Spectral gap of wires joined as a pentagonal prism

The wires are AB, AE, AF, BC, BG, CD, CH, DE, DI, EJ, FG, FJ, GH, HI, IJ of length 1. The Hamiltonian is −d²/dx², with ψ continuous and outgoing slopes that add up to zero at each vertex, so λ₁ = 0. Bound the gap λ₂. Does deleting a wire raise it or lower it?

Bounds are rounded outwards (lower ones down, upper ones up). Percentages and ratios come from the printed bounds.

No single cut disconnects the graph, so rearrangement compares it with a ring of the same length 15: λ₂ ≥ 4π²/225 ≥ 0.175.

From above, take ψ linear on each wire, with A = 8, B = 5, C = −5, D = −8, E = 0, F = 8, G = 5, H = −5, I = −8, J = 0.

wire | ℓ | ∫ψ′² | ∫ψ | ∫ψ²
AB | 1 | 9 | 13/2 | 43
AE | 1 | 64 | 4 | 64/3
AF | 1 | 0 | 8 | 64
BC | 1 | 100 | 0 | 25/3
BG | 1 | 0 | 5 | 25
CD | 1 | 9 | −13/2 | 43
CH | 1 | 0 | −5 | 25
DE | 1 | 64 | −4 | 64/3
DI | 1 | 0 | −8 | 64
EJ | 1 | 0 | 0 | 0
FG | 1 | 9 | 13/2 | 43
FJ | 1 | 64 | 4 | 64/3
GH | 1 | 100 | 0 | 25/3
HI | 1 | 9 | −13/2 | 43
IJ | 1 | 64 | −4 | 64/3
all | 15 | 492 | 0 | 452

Its mean is zero, so λ₂ ≤ 492/452 = 123/113 ≤ 1.089.

On all such functions, ∫ψ′² − 1.08∫ψ² has the diagonal (1.92, 1.92, 1.92, 1.92, 1.92, 1.92, 1.92, 1.92, 1.92, 1.92) and the off-diagonals −1.18 for ℓ = 1. Of its pivots 1.92, 1.19, 0.755, 0.075, −70.6, 1.94, 1.77, 1.41, 0.058, 0.053, one is negative, so these functions' gap exceeds 1.08. The rest of a general ψ vanishes at the vertices, adds its energy without a cross term, and costs at least π². By Cauchy–Schwarz, 1/λ₂ ≤ 1/1.08 + 1/π², so λ₂ ≥ 0.9734. Dividing the wires into equal elements, the same two arguments give:

length | nodes | lower | upper | width/upper | time
1 | 10 | 0.98 | 1.09 | 10% | 2 ms
1/2 | 25 | 0.997 | 1.024 | 2.6% | 2 ms
1/4 | 55 | 1.0011 | 1.0076 | 0.65% | 5 ms
1/8 | 115 | 1.0019 | 1.0036 | 0.17% | 10 ms

On a wire of length ℓ, a solution of energy k² is fixed by its end values, which allows an exact count. The number of levels below k² is Σ⌊kℓ/π⌋ plus the number of negative Gaussian pivots of the vertex matrix with diagonal Σ cot kℓ and off-diagonals −1/sin kℓ.

Here every kℓ is below π, so only the pivots count.

k | pivots, A to J | count
1.0011 | 1.92, 1.19, 0.734, 0.00082, −6902, 1.92, 1.74, 1.39, 0.00062, 0.00056 | 1
1.0012 | 1.92, 1.19, 0.733, −0.0014, 4168, 1.92, 1.74, 1.39, −0.0010, −0.00094 | 3

The count alone gives 1.00220 ≤ λ₂ ≤ 1.00241, and its lower bound is 5.7 times the first one.

Deleting a wire removes both a connection and some length. The same count is repeated for each wire.

deleted | trial ψ at its vertices | new λ₂ ≥ | new λ₂ ≤ | change of midpoint
BC | 5, −5 | 0.67423 | 0.67425 | −33%
GH | 5, −5 | 0.67423 | 0.67425 | −33%
AE | 8, 0 | 0.67423 | 0.67425 | −33%
DE | −8, 0 | 0.67423 | 0.67425 | −33%
FJ | 8, 0 | 0.67423 | 0.67425 | −33%
IJ | −8, 0 | 0.67423 | 0.67425 | −33%
AB | 8, 5 | 0.67423 | 0.67425 | −33%
CD | −5, −8 | 0.67423 | 0.67425 | −33%
FG | 8, 5 | 0.67423 | 0.67425 | −33%
HI | −5, −8 | 0.67423 | 0.67425 | −33%
AF | 8, 8 | 1.0022 | 1.0023 | unresolved
BG | 5, 5 | 1.0022 | 1.0023 | unresolved
CH | −5, −5 | 1.0022 | 1.0023 | unresolved
DI | −8, −8 | 1.0022 | 1.0023 | unresolved
EJ | 0, 0 | 1.0022 | 1.0023 | unresolved

Among these, the largest fall is 33%, for BC, GH, AE, DE, FJ, IJ, AB, CD, FG or HI.